Electrons at fillings 1/6, 1/3 and 1/2 of the lowest Landau level, near a weaker dielectric

Spin-polarized electrons on the infinite plane are confined to the lowest Landau level, with ν particles per flux quantum. Lengths are in magnetic lengths ℓ, and energies in e²/ℓ. A half-space with 0.25 times the host's permittivity begins at distance 1, which gives each unit charge an image 0.6. The pair potential is v(r) = 1/r + 0.6/√(r² + 4), with transform v̂(k) = 2π(1 + 0.6 exp(−2k))/k. We bound ε, the least interaction energy per particle less the uniform mean field, in this projected model.

Bounds are rounded outwards: lower ones and their terms down, and upper ones (the trial states' energies) up. Gaps and percentages come from the printed numbers.

The guiding centres Rⱼ have a structure factor s = ⟨|Σⱼ exp(ik·Rⱼ)|²⟩/N ≥ 0, averaged over angles and without the mean density's peak. Write x = k² and [f] = ∫s f exp(−x/2) dx. A particle has on average aₘ = 2ν − 2(−1)ᵐ + [Lₘ] ≥ 0 partners of relative angular momentum m, with Laguerre's Lₘ(x). The statistics make aₘ = 0 for even m. With U = v̂/(4π), ε = ε₀ + [U]/2, where ε₀ = −½∫U exp(−x/2) dx = −0.75307, rounded down. Since s ≥ 0, any W ≤ U has [W] ≤ [U]. A certificate is a W whose moment the constraints bound from below. Interval arithmetic proves each inequality for all x > 0.

Those are the pair constraints. For three-fermion operators O, ⟨O†O + OO†⟩ ≥ 0 gives matrix conditions on the same unknowns. T2 is for a pair with odd m and a hole with angular momentum j about it, up to some m + j. Its diagonal is aₘ/4 + [ψ] ≥ 1, where ψ = 2(i!/(i + l)!) xˡ Lᵢ⁽ˡ⁾(x)² exp(−x/2), i = min(m, j) and l = |m − j|. T1 is for three particles, up to some total angular momentum, and starts with 3a₁ + a₃ ≥ 16 − 16/(3ν).

ν = 1/6. Use T2 for m = 3 and j = 5, with ψ = (1/10)x²(10 − 10x + (5/2)x² − (1/6)x³)² exp(−x/2).
W = 0.54L₀ + 0.134L₁ + 0.041L₂ + 0.01225L₃ + 0.005ψ = 0.72725 − 0.25275x + 0.07775x²/2 − 0.01225x³/6 + 0.005ψ ≤ U

x | 0.5 | 1 | 1.6 | 4 | 7.3 | 10 | 14.3
U | 0.8103 | 0.5406 | 0.4142 | 0.2527 | 0.1856 | 0.1583 | 0.1323
W | 0.6134 | 0.5130 | 0.4141 | 0.2081 | 0.1797 | 0.0606 | 0.0481

So [W] = 0.8745 − 1.4545ν + 0.134a₁ + 0.011a₃ + 0.005(a₃/4 + [ψ] − 1), and ε ≥ −0.75307 + 0.31604 = −0.43703.

ν = 1/3. Use T2 for m = 1 and j = 2, with ψ = x(2 − x)² exp(−x/2). The optimum with pair constraints alone violates it, with a₁/4 + [ψ] = 0.851.
W = 0.4757L₀ + 0.092925L₁ + 0.0175L₂ + 0.002L₃ + 0.0145ψ = 0.588125 − 0.133925x + 0.0235x²/2 − 0.002x³/6 + 0.0145ψ ≤ U

x | 0.5 | 1 | 2.4 | 4 | 6.1 | 10 | 13.4
U | 0.8103 | 0.5406 | 0.3315 | 0.2527 | 0.2033 | 0.1583 | 0.1366
W | 0.5368 | 0.4744 | 0.3315 | 0.2505 | 0.2032 | 0.1531 | 0.1324

So [W] = 0.81105 − 1.17625ν + 0.0893a₁ + 0.002a₃ + 0.0145(a₁/4 + [ψ] − 1), and ε ≥ −0.75307 + 0.20948 = −0.54359.

ν = 1/2. Use T2 for m = 1 and j = 4, with ψ = (1/12)x³(4 − x)² exp(−x/2). The optimum with pair constraints alone violates it, with a₁/4 + [ψ] = 0.568.
W = 0.4451L₀ + 0.0925L₁ + 0.0146L₂ + 0.0288L₃ + 0.0244ψ = 0.581 − 0.2081x + 0.101x²/2 − 0.0288x³/6 + 0.0244ψ ≤ U

x | 0.5 | 1 | 2 | 2.9 | 4 | 5.4 | 7 | 10
U | 0.8103 | 0.5406 | 0.3661 | 0.2995 | 0.2527 | 0.2164 | 0.1896 | 0.1583
W | 0.4914 | 0.4297 | 0.3523 | 0.2992 | 0.2494 | 0.2162 | 0.1419 | −0.7568

So [W] = 0.2738 + 0.0244(a₁/4 + [ψ] − 1) + 0.0288(3a₁ + a₃ − 16/3), and ε ≥ −0.7531 + 0.1369 = −0.6162.

Upper bounds come from Hartree–Fock states. Uniform occupation gives νε₀, and each density wave adds its direct energy less its exchange.

State | ν = 1/6 | ν = 1/3 | ν = 1/2
uniform occupation | −0.1255 | −0.2510 | −0.376
stripes | −0.3516 (period 5.6) | −0.4648 (period 4.4) | −0.543 (period 4.2)
triangular Wigner crystal | −0.4031 | −0.5006 | −0.557
triangular crystal of 2-particle bubbles | −0.2913 | −0.4590 | −0.549

Optimized lower bounds follow, first from the pair constraints up to a given m, and last with one group of them left out.

Constraints | ν = 1/6 | ν = 1/3 | ν = 1/2 | Time
s ≥ 0 alone | −0.7531 | −0.7531 | −0.754 | –
m ≤ 1 | −0.4769 | −0.5571 | −0.627 | 0.07 s
m ≤ 3 | −0.4365 | −0.5457 | −0.627 | 0.07 s
m ≤ 5 | −0.4238 | −0.5457 | −0.627 | 0.08 s
m ≤ 7 | −0.4199 | −0.5457 | −0.623 | 0.2 s
m ≤ 11 | −0.4192 | −0.5446 | −0.623 | 0.2 s
m ≤ 15 | −0.4191 | −0.5442 | −0.623 | 0.2 s
m ≤ 19 | −0.4190 | −0.5441 | −0.623 | 0.4 s
pairs and T1 to 15 | −0.4190 | −0.5441 | −0.605 | 0.2 s
pairs and T2 to 4 | −0.4190 | −0.5428 | −0.621 | 0.2 s
pairs and T2 to 10 | −0.4188 | −0.5368 | −0.600 | 0.4 s
pairs and T1 to 15 and T2 to 16 | −0.4185 | −0.5345 | −0.599 | 1.4 s
m ≤ 19 without the statistics' zeros | −0.4191 | −0.5453 | −0.627 | –
m ≤ 19 without aₘ ≥ 0 | −0.5351 | −0.5787 | −0.623 | –

With gaps relative to the best trial state's gain over uniform occupation:
At ν = 1/6, −0.4185 ≤ ε ≤ −0.4031 (5.5%); T1 and T2 close 3.1% of the gap that pairs leave.
At ν = 1/3, −0.5345 ≤ ε ≤ −0.5006 (14%); T1 and T2 close 22% of the gap that pairs leave.
At ν = 1/2, −0.599 ≤ ε ≤ −0.557 (23%); T1 and T2 close 36% of the gap that pairs leave.

The first amplitudes at the relaxations' optima are uncertified, and 0 means under 0.0005.

m | 1 | 3 | 5 | 7
pseudopotential Vₘ | 0.629 | 0.419 | 0.337 | 0.289
ν = 1/6: aₘ with pair constraints | 0 | 0 | 0 | 0
with T1 and T2 | 0 | 0 | 0 | 0
in the best trial state | 0.002 | 0.05 | 0.29 | 0.81
ν = 1/3: aₘ with pair constraints | 0 | 0.38 | 4.95 | 0.91
with T1 and T2 | 0 | 1.53 | 2.23 | 1.11
in the best trial state | 0.28 | 1.40 | 2.08 | 1.52
ν = 1/2: aₘ with pair constraints | 0.17 | 4.63 | 1.59 | 0
with T1 and T2 | 0.71 | 3.20 | 2.04 | 1.28
in the best trial state | 1.18 | 2.57 | 1.99 | 1.50